A local energy with a node for a well with exponential walls

(a) A particle on the line has H = −d²/dx² + V with V = (1/4)e^(−2x) − 4e^x + 2e^(2x) (ħ²/2m = 1). E₀ < E₁ < … are its levels. Bound the excited level E₁.
(b) As in (a), with V = (1/4)e^(−2x) − 4e^x + 9e^(2x).

Bounds are rounded outwards (lower ones down, upper ones up). Gaps and percentages come from the rounded numbers as printed.

(a) Put y = e^(−x) > 0, so that y′ = −y and V = y²/4 − 4/y + 2/y².

Let ξ = P exp(−∫W dx) have one node. States that vanish at ξ's node form a subspace of codimension one, on which Barta's argument works on each side, so E₁ ≥ inf U with U = Hξ/ξ = V + W′ − W² + (2WP′ − P″)/P. W is chosen to cancel the pole, and primes mean d/dx.

Take P = y − 5/3 and W = 25/(18y) − 4/3. Then
  2WP′ − P″ = 5y/3 − 25/9 = (5/3)(y − 5/3)
  V + W′ − W² = y²/4 − 16/9 + 59/(54y) + 23/(324y²)
  U = y²/4 − 1/9 + 59/(54y) + 23/(324y²)
  y²(U − 7/6) = y⁴/4 − 23y²/18 + 59y/54 + 23/324 = (y − 4/3)²(y²/4 + 2y/3 + 23/576) + y²/64 + y/72 ≥ 0
so E₁ ≥ 7/6 > 1.16.

Take P = y − 9/8 and W = −y/2 − 19/16 + 45/(32y). Then
  2WP′ − P″ = y² + 11y/8 − 45/16 = (y + 5/2)(y − 9/8)
  V + W′ − W² = −11y/16 − 1/256 + 191/(256y) + 23/(1024y²)
  U = 5y/16 + 639/256 + 191/(256y) + 23/(1024y²)
  y²(U − 173/50) = 5y³/16 − 6169y²/6400 + 191y/256 + 23/1024 = (5/16)y(y − 8/5)² + (207/6400)(y − 5/6)² + 3y²/800 ≥ 0
so E₁ ≥ 173/50 = 3.46.

Upper bound. The eigenvalues of H on any two-dimensional subspace, its Ritz values, lie above E₀ and E₁ in turn. Take φ = y^(5/2) e^(−2y) and the orthogonal χ = (y − 5/4)φ. Matrix elements are taken as (g, Hh) = ∫(g′h′ + Vgh). Averaging over the normalized φ², ⟨yⁿ⁺¹⟩/⟨yⁿ⟩ = (n + 5)/4, so ⟨1/y²⟩ = 4/3, ⟨1/y⟩ = 1, ⟨y⟩ = 5/4, ⟨y²⟩ = 15/8, ⟨y³⟩ = 105/32 and ⟨y⁴⟩ = 105/16. Then
  (φ, Hφ) = ⟨17y²/4 − 10y + 25/4 − 4/y + 2/y²⟩ = 255/32 − 25/2 + 25/4 − 4 + 8/3 = 37/96
  (φ, Hχ) = ⟨17y³/4 − 277y²/16 + 85y/4 − 189/16 + 7/y − 5/(2y²)⟩ = 1785/128 − 4155/128 + 425/16 − 189/16 + 7 − 10/3 = −19/192
  (χ, Hχ) = ⟨17y⁴/4 − 197y³/8 + 3129y²/64 − 83y/2 + 1393/64 − 45/(4y) + 25/(8y²)⟩ = 1785/64 − 20685/256 + 46935/512 − 415/8 + 1393/64 − 45/4 + 25/6 = 2407/1536
  ‖χ‖² = ⟨y² − 5y/2 + 25/16⟩ = 15/8 − 25/8 + 25/16 = 5/16
The Ritz values solve (E − 37/96)(E − 2407/480) = 361/11520, so E₀ ≤ 27/10 − √((1111/480)² + 361/11520) < 0.38 and E₁ ≤ 27/10 + √((1111/480)² + 361/11520) < 5.03.

So 3.46 ≤ E₁ ≤ 5.03, a gap of 41% of the spacing E₁ − E₀ (3.82). Numerically (uncertified) E₁ ≈ 3.888. On the same scale the lower bounds 1.16 and 3.46 miss it by 71% and 11%, and the upper by 30%.

(b) Put y = e^(−x) > 0, so that y′ = −y and V = y²/4 − 4/y + 9/y².

Take P = y − 5/2 and W = 15/(8y) − y/2. Then
  2WP′ − P″ = y² − y − 15/4 = (y + 3/2)(y − 5/2)
  V + W′ − W² = y/2 + 15/8 − 17/(8y) + 351/(64y²)
  U = 3y/2 + 27/8 − 17/(8y) + 351/(64y²)
  y²(U − 519/80) = 3y³/2 − 249y²/80 − 17y/8 + 351/64 = (y − 5/3)²(3y/2 + 151/80) + 139/576 ≥ 0
so E₁ ≥ 519/80 > 6.48.

Take P = y − 13/6 and W = −y/2 − 3/4 + 26/(9y). Then
  2WP′ − P″ = y² + y/2 − 52/9 = (y + 8/3)(y − 13/6)
  V + W′ − W² = −y/4 + 335/144 + 29/(9y) + 53/(81y²)
  U = 3y/4 + 719/144 + 29/(9y) + 53/(81y²)
  y²(U − 65/8) = 3y³/4 − 451y²/144 + 29y/9 + 53/81 = (3/4)y(y − 7/3)² + (53/144)(y − 4/3)² + 13y/108 ≥ 0
so E₁ ≥ 65/8 > 8.12.

Upper bound. Take φ = y^(7/2) e^(−3y/2) and the orthogonal χ = (y − 7/3)φ. Averaging over the normalized φ², ⟨yⁿ⁺¹⟩/⟨yⁿ⟩ = (n + 7)/3, so ⟨1/y²⟩ = 3/10, ⟨1/y⟩ = 1/2, ⟨y⟩ = 7/3, ⟨y²⟩ = 56/9, ⟨y³⟩ = 56/3 and ⟨y⁴⟩ = 560/9. Then
  (φ, Hφ) = ⟨5y²/2 − 21y/2 + 49/4 − 4/y + 9/y²⟩ = 140/9 − 49/2 + 49/4 − 2 + 27/10 = 721/180
  (φ, Hχ) = ⟨5y³/2 − 107y²/6 + 161y/4 − 391/12 + 55/(3y) − 21/y²⟩ = 140/3 − 2996/27 + 1127/12 − 391/12 + 55/6 − 63/10 = −13/135
  (χ, Hχ) = ⟨5y⁴/2 − 151y³/6 + 3235y²/36 − 404y/3 + 3397/36 − 574/(9y) + 49/y²⟩ = 1400/9 − 4228/9 + 45290/81 − 2828/9 + 3397/36 − 287/9 + 147/10 = 12739/1620
  ‖χ‖² = ⟨y² − 14y/3 + 49/9⟩ = 56/9 − 98/9 + 49/9 = 7/9
The Ritz values solve (E − 721/180)(E − 12739/1260) = 169/14175, so E₀ ≤ 8893/1260 − √((641/210)² + 169/14175) < 4.01 and E₁ ≤ 8893/1260 + √((641/210)² + 169/14175) < 10.12.

So 8.12 ≤ E₁ ≤ 10.12, a gap of 36% of the spacing E₁ − E₀ (5.51). Numerically (uncertified) E₁ ≈ 9.300. On the same scale the lower bounds 6.48 and 8.12 miss it by 51% and 21%, and the upper by 15%.